Weighted Anderson clusters for the spin-½ Heisenberg cross-coupled ladder with four-spin exchange

Each cell n ∈ ℤ has spins aₙ and bₙ of length ½ (ħ = 1), and

H = Σₙ [−aₙ·aₙ₊₁ − bₙ·bₙ₊₁ + 0.5 (aₙ·bₙ + aₙ·bₙ₊₁ + bₙ·aₙ₊₁) − 4 (aₙ·bₙ)(aₙ₊₁·bₙ₊₁)].

Bound the ground-state energy per cell, e, by sharing each coupling among its copies in a finite cluster, equally and then optimally.

Gaps come from the printed, rounded bounds.

If the translates of K add up to H, then e is at least K's lowest level. All bounds are verified and rounded outwards. On the consecutive sites a₁, b₁, a₂, b₂ (written a₁…b₂), equal shares give

K = −a₁·a₂ − b₁·b₂ + (1/4) (a₁·b₁ + a₂·b₂) + (1/2) (a₁·b₂ + b₁·a₂) − 4 (a₁·b₁)(a₂·b₂).

For total spin 0, with a₁ + b₁ of length 0 or 1, the matrix is [[−21/8, 3√3/4], [3√3/4, 3/8]]. The sectors of K begin at −(9 + 6√7)/8 ≈ −3.1093 for total spin 0 (2 multiplets), −0.125 for 1 (3) and −0.375 for 2 (1). So e ≥ −3.110.

On a₁…a₃, equal shares give

K = −(1/2) (a₁·a₂ + a₂·a₃) − b₁·b₂ + (1/4) (a₁·b₁ + a₂·b₂ + b₁·a₂ + b₂·a₃) + (1/2) a₁·b₂ − 4 (a₁·b₁)(a₂·b₂).

The sectors of K begin at −2.954 for total spin ½ (5 multiplets), −0.359 for 3/2 (4) and −0.375 for 5/2 (1). So e ≥ −2.954.

The lowest multiplet has ⟨a₁·a₂⟩ = 0.20 and ⟨a₂·a₃⟩ = 0.08; ⟨a₁·b₁⟩ = −0.664 and ⟨a₂·b₂⟩ = −0.657; ⟨b₁·a₂⟩ = −0.28 and ⟨b₂·a₃⟩ = −0.08. To first order, moving part of a positive coupling to a copy with a higher mean, or of a negative coupling to a copy with a lower mean, raises the level. Optimizing and rounding gives

K = −a₂·a₃ − b₁·b₂ − 2.5 a₁·b₁ + 3 a₂·b₂ + 0.5 a₁·b₂ − 0.5 b₁·a₂ + b₂·a₃ − 4 (a₁·b₁)(a₂·b₂).

The sectors of K begin at −2.8221 for total spin ½, −2.489 for 3/2 and −0.375 for 5/2. So e ≥ −2.823. This cluster's −2.822 in the table below uses the shares before rounding.

Matrix-product states of bond dimension χ give e ≤ −2.687 (χ = 2), −2.7957 (χ = 4), −2.79781 (χ = 8) and −2.79786 (χ = 16 to 48). For 10 of the 21 clusters tried, picked by their results, the table has the lower bound with equal shares, that level's total spin, and the bound with optimized shares. A gap is the distance to −2.79786 as a fraction of |e| ≈ 2.79786.

cluster | spins | states | equal shares | total spin | gap | optimized | gap | time
a₁…b₂ | 4 | 16 | −3.110 | 0 | 11% | −3.110 | 11% | 0.01 s
a₁…a₃ | 5 | 32 | −2.954 | ½ | 5.6% | −2.822 | 0.86% | 0.02 s
b₁…a₄ | 6 | 64 | −2.872 | 0 | 2.6% | −2.822 | 0.86% | 0.01 s
a₁…a₄ | 7 | 128 | −2.837 | ½ | 1.4% | −2.8032 | 0.19% | 0.04 s
a₁…b₄ | 8 | 256 | −2.857 | 0 | 2.1% | −2.8026 | 0.17% | 0.1 s
a₁…a₅ | 9 | 512 | −2.827 | ½ | 1.0% | −2.79921 | 0.048% | 0.4 s
a₁…b₅ | 10 | 1024 | −2.842 | 0 | 1.6% | −2.79878 | 0.033% | 5 s
b₁…a₆ | 10 | 1024 | −2.8043 | 0 | 0.23% | −2.7992 | 0.048% | 3 s
a₁…a₆ | 11 | 2048 | −2.821 | ½ | 0.83% | −2.79830 | 0.016% | 7 s
b₁…a₈ | 14 | 16384 | −2.8032 | 0 | 0.19% | −2.8032 (unconverged) | 0.19% | 24 s

So −2.79830 ≤ e ≤ −2.79786. The lower bound comes from the row a₁…a₆, by a separate certificate that is not printed. Optimized, a₁…b₄ already beats the −2.8032 of 14 spins with equal shares. On a₁…a₆ optimizing gains 0.02270. With the rest kept equal, reweighting aₙ·aₙ₊₁ and bₙ·bₙ₊₁ alone recovers 28% of the unrounded gain; aₙ·bₙ, aₙ·bₙ₊₁ and bₙ·aₙ₊₁ alone, 99.5%; (aₙ·bₙ)(aₙ₊₁·bₙ₊₁) alone, 60% (separate gains need not add up).

On a₁…a₆, the rounded shares below, listed from left to right, prove e ≥ −2.8010. This cluster's −2.79830 in the table above uses the shares before rounding. At the optimum, some state of the lowest level gives all copies of a term one mean. The means are uncertified.

term | copies' means at equal shares | new shares | common mean at the optimum | trial state
aₙ·aₙ₊₁ | 0.14, 0.10, 0.10, 0.13, 0.11 | −0.34, 0, −0.04, −0.4, −0.22 | 0.104 | 0.104
bₙ·bₙ₊₁ | 0.14, 0.10, 0.10, 0.13 | −0.4, −0.17, −0.17, −0.26 | 0.104 | 0.104
aₙ·bₙ | −0.72, −0.70, −0.72, −0.70, −0.70 | −0.42, 0.22, 0.76, 0.29, −0.35 | −0.715 | −0.715
aₙ·bₙ₊₁ | −0.17, −0.11, −0.11, −0.16 | −0.1, 0.38, 0.35, −0.13 | −0.122 | −0.121
bₙ·aₙ₊₁ | −0.17, −0.11, −0.11, −0.16, −0.13 | −0.16, 0.34, 0.39, 0.02, −0.09 | −0.121 | −0.121
(aₙ·bₙ)(aₙ₊₁·bₙ₊₁) | 0.54, 0.52, 0.52, 0.52 | −0.55, −1.32, −1.31, −0.82 | 0.528 | 0.528

Periodic rings have the uncertified energies per cell −2.7980 for 6 cells (inside [−2.79830, −2.79786]), −2.797896 for 7 (inside) and −2.797872 for 8 (inside).

With coupling J on (aₙ·bₙ)(aₙ₊₁·bₙ₊₁), the cluster a₁…a₃ has these rounded best shares. The upper bounds use χ ≤ 16.

J | equal-share bound | shares of aₙ·aₙ₊₁ | aₙ·bₙ | bₙ·aₙ₊₁ | e ≥ | e ≤
−1 | −1.517 | −0.25, −0.75 | −0.5, 1 | −0.25, 0.75 | −1.427 | −1.343
−2 | −1.965 | −0.25, −0.75 | −1, 1.5 | −0.5, 1 | −1.838 | −1.783
−6 | −4.003 | −0.25, −0.75 | −4, 4.5 | −0.75, 1.25 | −3.887 | −3.873
−8 | −5.079 | −0.25, −0.75 | −5.25, 5.75 | −0.75, 1.25 | −4.9791 | −4.9706